Moment bounds for a linear bridge between formally t₂g¹ and t₂g³ ions

The cluster has eight orbitals and eight electrons, with model parameters in eV:
- ion A: orbitals xz, yz and xy at ε = −0.2, with yz raised by 0.5; U = 4, J = 0.6
- ligand L: orbitals x and y at ε = 0; no interaction
- ion B: orbitals xz, yz and xy at ε = −6.6, with yz raised by 0.5; U = 4, J = 0.6
Each atom has Σ εᵢnᵢ + U Σ nᵢ↑nᵢ↓, plus Kanamori's (U − 5J/2)nᵢnⱼ − 2J Sᵢ·Sⱼ + J(c†ᵢ↑c†ᵢ↓cⱼ↓cⱼ↑ + h.c.) for each pair of its orbitals. The hopping −t Σσ (c†ᵢσ cⱼσ + h.c.) has t = 0.9 for A(xz)–L(x), A(yz)–L(y), B(xz)–L(x) and B(yz)–L(y).

E(S) is this finite model's lowest energy with total spin S, measured from −12.9 eV, the rounded minimum without hopping. Do high-degree operators on single atoms or bilinears between atoms give the better lower bound?

Bounds are rounded outwards (lower ones down, upper ones up, after a tiny safety margin that can shift even round values). Gaps and percentages come from the printed numbers, and those marked ≤ are rounded up.

Writing n(s) for n electrons with spin s, the interacting atoms have these lowest energies at and near their fillings:
- A: 0(0) at 0; 1(1/2) at −0.2; 2(0) at 3; 2(1) at 1.8
- B: 2(0) at −9.8; 2(1) at −11; 3(1/2) at −11.081; 3(3/2) at −12.7; 4(0) at −8.766; 4(1) at −9.7

Without hopping, a lowest state has 1(1/2) on A, 4(0) on L and 3(3/2) on B, at −0.2 − 12.7. With it, numerical eigenvectors give E(0) ≤ −0.2862, E(1) ≤ −1.4987, E(2) ≤ −1.5290, E(3) ≤ 1.4720 and E(4) ≤ 6.7001. For certified lower bounds we minimize ⟨H⟩ over symmetric moments that make ⟨X†Y⟩ positive semidefinite for X and Y in one list for the whole cluster, in a state annihilated by Σnᵢ − 8, by the total Sᶻ − S and S⁺, and by operators that lead to an impossible sector. The list always has 1, c, c† and the bilinears within each atom.

One route adds the bilinears between atoms, which gives the D, Q and G conditions. The other makes each interacting atom's density matrix positive, and adds the spin-½ parts of its cubic operators c†cc and quintic ones c†c†ccc, with adjoints, in which just one orbital, a hopping one, appears an odd number of times. For example, with A's orbitals numbered in order, the commutator of c₁↑ with that atom's energy is −0.2c₁↑ + 4n₁↓c₁↑ + 2.2n₂↑c₁↑ + 2.8n₂↓c₁↑ − 0.6S⁻₂c₁↓ + 0.6c†₁↓c₂↓c₂↑ + 2.2n₃↑c₁↑ + 2.8n₃↓c₁↑ − 0.6S⁻₃c₁↓ + 0.6c†₁↓c₃↓c₃↑. Sets that were too large or didn't converge for S = 2 are left out.

constraints | moments for each S | seconds | E(0) ≥ | E(1) ≥ | E(2) ≥ | gap/|E(2)|
atomic density matrices | 182, 378, 378 | 0.7 | −2.218 | −2.212 | −2.005 | 31%
those + cubic | 336, 686, 686 | 1.3 | −1.669 | −1.674 | −1.5513 | 1.5%
those + cubic + quintic | 1742, 3498, 3498 | 39 | −1.630 | −1.643 | −1.5411 | 0.79%
DQG | 280, 678, 678 | 1.5 | −0.437 | −1.5161 | −1.5304 | 0.092%
DQG + atomic density matrices | 338, 798, 798 | 2.3 | −0.416 | −1.5160 | −1.5304 | 0.092%

For the quintet, which hopping takes down to −1.53 eV, the atomic route leaves 8.6 times the gap that DQG does. The trial states put the triplet 30.3 meV above the quintet, and the table proves at least 13 meV. These are some uncertified optimal moments for S = 2, each rounded on its own, where a hop is Σσ (c†c + h.c.).

mean of | first row | with cubic | DQG | last row | trial state, symmetrized
electrons in A(xz) | 0.432 | 0.192 | 0.178 | 0.178 | 0.178
electrons in A(yz) | 0.299 | 0.143 | 0.134 | 0.134 | 0.133
electrons in A(xy) | 0.929 | 1.000 | 1.000 | 1.000 | 1.000
electrons in L(x) | 1.647 | 1.757 | 1.768 | 1.768 | 1.768
electrons in L(y) | 1.692 | 1.812 | 1.823 | 1.823 | 1.824
electrons in B(xz) | 1.000 | 1.054 | 1.054 | 1.054 | 1.054
electrons in B(yz) | 1.000 | 1.043 | 1.043 | 1.043 | 1.043
electrons in B(xy) | 1.000 | 1.000 | 1.000 | 1.000 | 1.000
spin squared on A | 1.576 | 1.086 | 1.060 | 1.060 | 1.058
spin squared on B | 3.645 | 3.550 | 3.551 | 3.551 | 3.553
hop A(xz)–L(x) | 1.143 | 1.088 | 1.070 | 1.070 | 1.070
hop A(yz)–L(y) | 1.135 | 0.970 | 0.947 | 0.947 | 0.946
hop L(x)–B(xz) | 0.879 | 0.514 | 0.504 | 0.504 | 0.503
hop L(y)–B(yz) | 0.776 | 0.458 | 0.447 | 0.447 | 0.446
spin product of A and B | 0.569 | 0.762 | 0.808 | 0.808 | 0.806

Scaling every hopping changes the comparison as follows, leaving out rows with a trial energy above −0.005 eV.

S | factor | E(S) ≤ | with cubic | gap | DQG | gap
0 | 2 | −3.9283 | −5.248 | 34% | −4.123 | 5.0%
0 | 4 | −12.7897 | −14.171 | 11% | −12.924 | 1.1%
1 | 0.25 | −0.11229 | −0.1179 | 5.0% | −0.11273 | 0.39%
1 | 0.5 | −0.4277 | −0.4607 | 7.7% | −0.4314 | 0.87%
1 | 2 | −4.6532 | −5.232 | 12% | −4.7002 | 1.0%
1 | 4 | −13.1486 | −14.088 | 7.1% | −13.2259 | 0.59%
2 | 0.25 | −0.11256 | −0.11272 | 0.14% | −0.11258 | ≤0.02%
2 | 0.5 | −0.43124 | −0.4336 | 0.55% | −0.43141 | 0.039%
2 | 2 | −4.8017 | −4.8767 | 1.6% | −4.8063 | 0.096%
2 | 4 | −13.2015 | −13.2923 | 0.69% | −13.2066 | 0.039%